Bose–Hubbard model on the chain at fixed chemical potential: moment bootstrap

Each site of the infinite chain holds any number of bosons, n = b†b. A site has 2 neighbours.
H = −Σ_⟨ij⟩ (b_i†b_j + h.c.) + 4 Σ n_i(n_i − 1) − 3 Σ n_i.
Bound e, the lowest energy per site over all particle numbers.

Bounds and proved ranges are rounded outwards (lower ends down, upper ends up). Gaps come from the rounded bounds.

For a first lower bound, dropping (b_i − b_j)†(b_i − b_j) ≥ 0 from every bond leaves 4n(n − 1) − 5n on each site. For n = 0, 1, 2, … this convex function starts 0, −5, −2, 9, so e ≥ −5.

Trial states give the upper bounds −3.1656 from a mean-field product with ⟨n⟩ = 1.00 and |⟨b⟩| = 0.67; −3.3651 from a product of clusters of 4 sites; −3.2808, −3.4902, −3.4912 and −3.4912 from matrix-product states of bond dimension 2, 4, 8 and 12.

The bootstrap works with the moments of a large periodic lattice's ground state, which stays a ground state when averaged over the space group, complex conjugation and the global phase. Let 1 be a neighbour of site 0, and average over the choices. Then
e = −3⟨n⟩ + 4⟨b†²b²⟩ − 2⟨b₀†b₁⟩.
Minimizing this under constraints that the ground state obeys gives a lower bound. For any operators O, the matrix ⟨O†O′⟩ is positive (positivity), and ⟨[H, O]⟩ = 0 (stationarity). As no O can lower the energy, the matrix G(O, O′) = ½⟨O†[H, O′] + O′†[H, O]⟩ is positive too (stability). For example,
G(b, b) = 3⟨n⟩ − 8⟨b†²b²⟩ + 2⟨b₀†b₁⟩
G(b†, b†) = −3 + 13⟨n⟩ + 8⟨b†²b²⟩ − 2⟨b₀†b₁⟩
G(n, n) = 2⟨b₀†b₁⟩
G(b², b²) = −2⟨b†²b²⟩ − 16⟨b†³b³⟩ + 4⟨b₀†²b₀b₁⟩
G(b†b², b†b²) = −5⟨b†²b²⟩ − 21⟨b†³b³⟩ − 8⟨b†⁴b⁴⟩ + 4⟨b₀†²b₀b₁⟩ + 2⟨b₀†³b₀²b₁⟩
G(b†², b†²) = 4 + 104⟨n⟩ + 98⟨b†²b²⟩ + 16⟨b†³b³⟩ − 8⟨b₀†b₁⟩ − 4⟨b₀†²b₀b₁⟩
G(b, b†b²) = −5⟨b†²b²⟩ − 8⟨b†³b³⟩ + 2⟨b₀†²b₀b₁⟩

The first rung is positivity for the operators 1, b₀², b₀³, and b, b† and n on site 0 and its 2 neighbours. Later rungs add stationarity and stability, which grow with the moments in use, and these groups of operators with their adjoints (not counting any that the first rung has):
hops (16 operators): b_i†b_j, n_j on bonds with an end within two steps
far (24 operators): b within seven steps
two-step (6 operators): b_i†b_k for two-step paths that contain site 0
cubics (70 operators): b_i, n_i b_i, n_i b_j, b_i†b_j² on the hops' bonds
pairs (25 operators): b_i², b_i b_j there
quartics (37 operators): b_i†²b_i², b_i†²b_i b_j, n_i n_j there
integers: ⟨O†(n₀ − m)(n₀ − m − 1)O′⟩ is positive, for m = 0…3 and O of degree 2 or less
Each dual certificate is checked in interval arithmetic. Its residual is controlled by a priori bounds ⟨b†ᵏbᵏ⟩ ≤ 1.7, 1.1, 0.41, 0.25, … for k = 1, 2, …, which follow from G(bᵏ, bᵏ) ≥ 0.

Each row keeps the earlier constraints. Where there was a choice, the first column shows the gap that each candidate would leave, and the best was taken. Gaps to −3.4912 are relative to the size of the best trial state's hopping energy, which is 0.963.
gap if added | added | moments | largest matrix | e ≥ | gap | seconds (other candidates excluded)
– | first rung | 7 | 4 | −5.0626 | 163% | 0.02
– | stationarity and stability | 10 | 4 | −5.0626 | 163% | 0.03
hops 15%, far 163%, two-step 117%, cubics 25%, pairs 163%, quartics 148%, integers 157% | hops | 65 | 20 | −3.6382 | 15% | 0.07
far 15%, two-step 13%, cubics 11%, pairs 13%, quartics 9.3%, integers 15% | quartics | 200 | 57 | −3.5806 | 9.3% | 0.3
far 9.3%, two-step 5.7%, cubics 4.2%, pairs 8.7%, integers 6.9% | cubics | 656 | 57 | −3.5313 | 4.2% | 2
far 3.9%, two-step 2.6%, pairs 4.0%, integers 3.9% | two-step | 708 | 63 | −3.5165 | 2.6% | 2
far 2.4%, pairs 2.5%, integers 2.3% | integers | 778 | 63 | −3.5132 | 2.3% | 3
far 2.0%, pairs 2.2% | far | 883 | 63 | −3.5106 | 2.0% | 4
– | pairs | 956 | 63 | −3.5100 | 2.0% | 4
The last rung has 93 stationarity equations. Its gap is 11% without stability, 5.3% without hops, 4.2% without quartics, 3.5% without two-step, 3.4% without cubics, 2.3% without integers, 2.2% without far, 2.1% without stationarity and still 2.0% without pairs.

Some optimal moments of the first and last rungs follow. They are uncertified, and quantities at an optimum use their unrounded values. Extremizing a moment on the last rung, with the energy held below the best trial state's, proves a range for it. A dash marks a first-rung moment that isn't in e, or a range that wasn't calculated.
moment | first rung | last rung | proved range
⟨n⟩ | 1.125 | 1.002 | 0.977 to 1.035
⟨b†²b²⟩ | 0.141 | 0.135 | 0.107 to 0.192
⟨b₀†b₁⟩ | 1.12 | 0.52 | 0.46 to 0.59
⟨n₀n₁⟩ | – | 0.948 | –
⟨b†³b³⟩ | – | 0.004 | –
At the last optimum, G(b, b†b²)² ≤ G(b, b) G(b†b², b†b²) reads 0.139² ≤ 2.97 × 0.411. The bounds leave open whether the density is exactly 1. In all, −3.5100 ≤ e ≤ −3.4912. Fitted to the last rung's moments, the operator A ≈ b₀ + 4.11n₀b₀ − 0.97 Σ_j b_j − 0.091n₀ Σ_j b_j − 0.79 Σ_j n_j b_j has ⟨A†A⟩ = 0.037 before rounding, against 1.0 for its first term alone, so its square is a nearly tight constraint.

With stationarity, stability, hops, quartics and cubics added, at other chemical potentials:
coefficient of Σ n | e ≥ | trial state's e | ⟨n⟩
1 | −0.282 | −0.255 | 0.31 to 0.54
−1 | −1.629 | −1.532 | 0.69 to 1.00
−5 | −5.70 | −5.57 | 1.03 to 1.39
−7 | −8.44 | −8.27 | 1.32 to 1.73